Stability against breakup of charges (−2, −2, +3, −2, +3) of masses (5, 5, 2, 1.5, 1)

Five point charges move in continuous three-dimensional space, with H = Σ pᵢ²/2mᵢ + Σᵢ<ⱼ qᵢqⱼ/rᵢⱼ and ħ = 1. Particles 1 to 5 have charges −2, −2, +3, −2, +3 and masses 5, 5, 2, 1.5, 1. E is the bottom of the spectrum, at zero total momentum, with identical particles symmetric in space. Labels such as 13 name groups of particles. Is there a bound state, and by how much?

All bounds are rounded outwards (lower ones down, upper ones up). Percentages come from the printed numbers and, except the first trial function's, are rounded down.

By the HVZ theorem the continuum starts at the lowest breakup into two fragments. A trial energy proves binding only against lower bounds on those. A fragment with no attraction counts as 0, and a pair with attraction −g/r and ν = 1/mᵢ + 1/mⱼ has −g²/(2ν). Triples are bounded below by a verified local energy (Barta) or by their pairs, and quadruples by a splitting into triples. Upper bounds come from Gaussians or from their own breakups. Rounded outwards:
13, 23: g = 6, ν = 0.7, energy [−25.715, −25.714]
15, 25: g = 6, ν = 1.2, energy −15
34: g = 6, ν = 7/6, energy [−15.429, −15.428]
45: g = 6, ν = 5/3, energy −10.8
123: [−34.654, −34.575], at least 34% below its pair 13
125: [−20.839, −20.796], at least 38% below its pair 15
134, 234: [−28.812, −28.736], at least 11% below its pair 13
135, 235: [−25.749, −25.714], not shown to be below its pair 13
145, 245: [−17.849, −17.782], at least 18% below its pair 15
345: [−15.467, −15.428], not shown to be below its pair 34
1234: [−36.090, −34.575]
1235: [−49.640, −41.543]
1245: [−22.319, −20.796]
1345, 2345: [−39.035, −36.514]

The breakups, up to symmetry, are:
fragments | their charges | energy
123 + 45 | −1, +1 | [−45.454, −45.375]
134 + 25 | −1, +1 | [−43.812, −43.736]
145 + 23 | −1, +1 | [−43.564, −43.496]
1235 + 4 | +2, −2 | [−49.640, −41.543]
1345 + 2 | +2, −2 | [−39.035, −36.514]
125 + 34 | −1, +1 | [−36.268, −36.224]
1234 + 5 | −3, +3 | [−36.090, −34.575]
135 + 24 | +4, −4 | [−25.749, −25.714]
1245 + 3 | −3, +3 | [−22.319, −20.796]
345 + 12 | +4, −4 | [−15.467, −15.428]
124 + 35 | −6, +6 | 0
The threshold is in [−49.640, −45.375]. If the lowest breakup has oppositely charged fragments, their 1/r tail binds them. Here every breakup is of that type. So the system is bound whatever a trial function gives.

A first trial function is exp(−Σ aᵢⱼrᵢⱼ²), with a₁₃ = a₂₃ = 12, a₁₅ = a₂₅ = 0.33, a₃₄ = 0.28, a₄₅ = 3.4 and the rest zero. Its kinetic energy is (3/2)Σaν ≈ (3/2)(2 × 12 × 0.7 + 2 × 0.33 × 1.2 + 0.28 × 7/6 + 3.4 × 5/3) ≈ 35.4. Each ⟨1/r⟩ is √(8/(πΩ)), where Ω is the pair's resistance in a network of conductances aᵢⱼ: Ω₁₂ = 0.1622, Ω₁₃ = Ω₂₃ = 0.08190, Ω₁₄ = Ω₂₄ = 1.246, Ω₁₅ = Ω₂₅ = 1.132, Ω₃₄ = 1.219, Ω₃₅ = 1.110, Ω₄₅ = 0.2782. The potential energy is 4 × 3.962 − 12 × 5.576 + 8 × 1.430 − 12 × 1.500 − 6 × 1.445 + 9 × 1.515 − 6 × 3.025 ≈ −70.8. The total, about −35.4, is 29% short of −49.640.

Sums of such Gaussians, symmetrized and with every aᵢⱼ locally optimized as a random search adds terms, under a growing cap on their widths, give in ball arithmetic the upper bounds U. Margins are relative, and rounded down.
Gaussians | U | margin below −49.640 | below −45.375 (no proof) | seconds
1 | −40.0 | −19.5% | −11.9% | 0.03
4 | −45.6 | −8.14% | 0.495% | 0.1
12 | −48.2 | −2.91% | 6.22% | 0.6
35 | −49.200 | −0.887% | 8.42% | 2.0
100 | −49.454 | −0.375% | 8.98% | 5.8
300 | −49.502 | −0.279% | 9.09% | 31

The system is bound, as argued above. But U doesn't get below −49.640, so no least binding energy is proved. A separate splitting of H into triples gives E ≥ −66.55, so the binding energy is at most 21.2.

In the last trial state (⟨1/r⟩ is rounded so as to raise the energy, and ⟨r⟩ is uncertified):
pairs | qᵢqⱼ | ⟨1/r⟩ | ⟨r⟩ | ⟨r⟩ of the pair alone
12 | +4 | 4.0878 | 0.312 | –
13, 23 | −6 | 6.6117 | 0.242 | 0.175
14, 24 | +4 | 2.6168 | 0.496 | –
15, 25 | −6 | 3.7642 | 0.394 | 0.300
34 | −6 | 3.0416 | 0.478 | 0.292
35 | +9 | 2.8715 | 0.447 | –
45 | −6 | 3.2285 | 0.453 | 0.417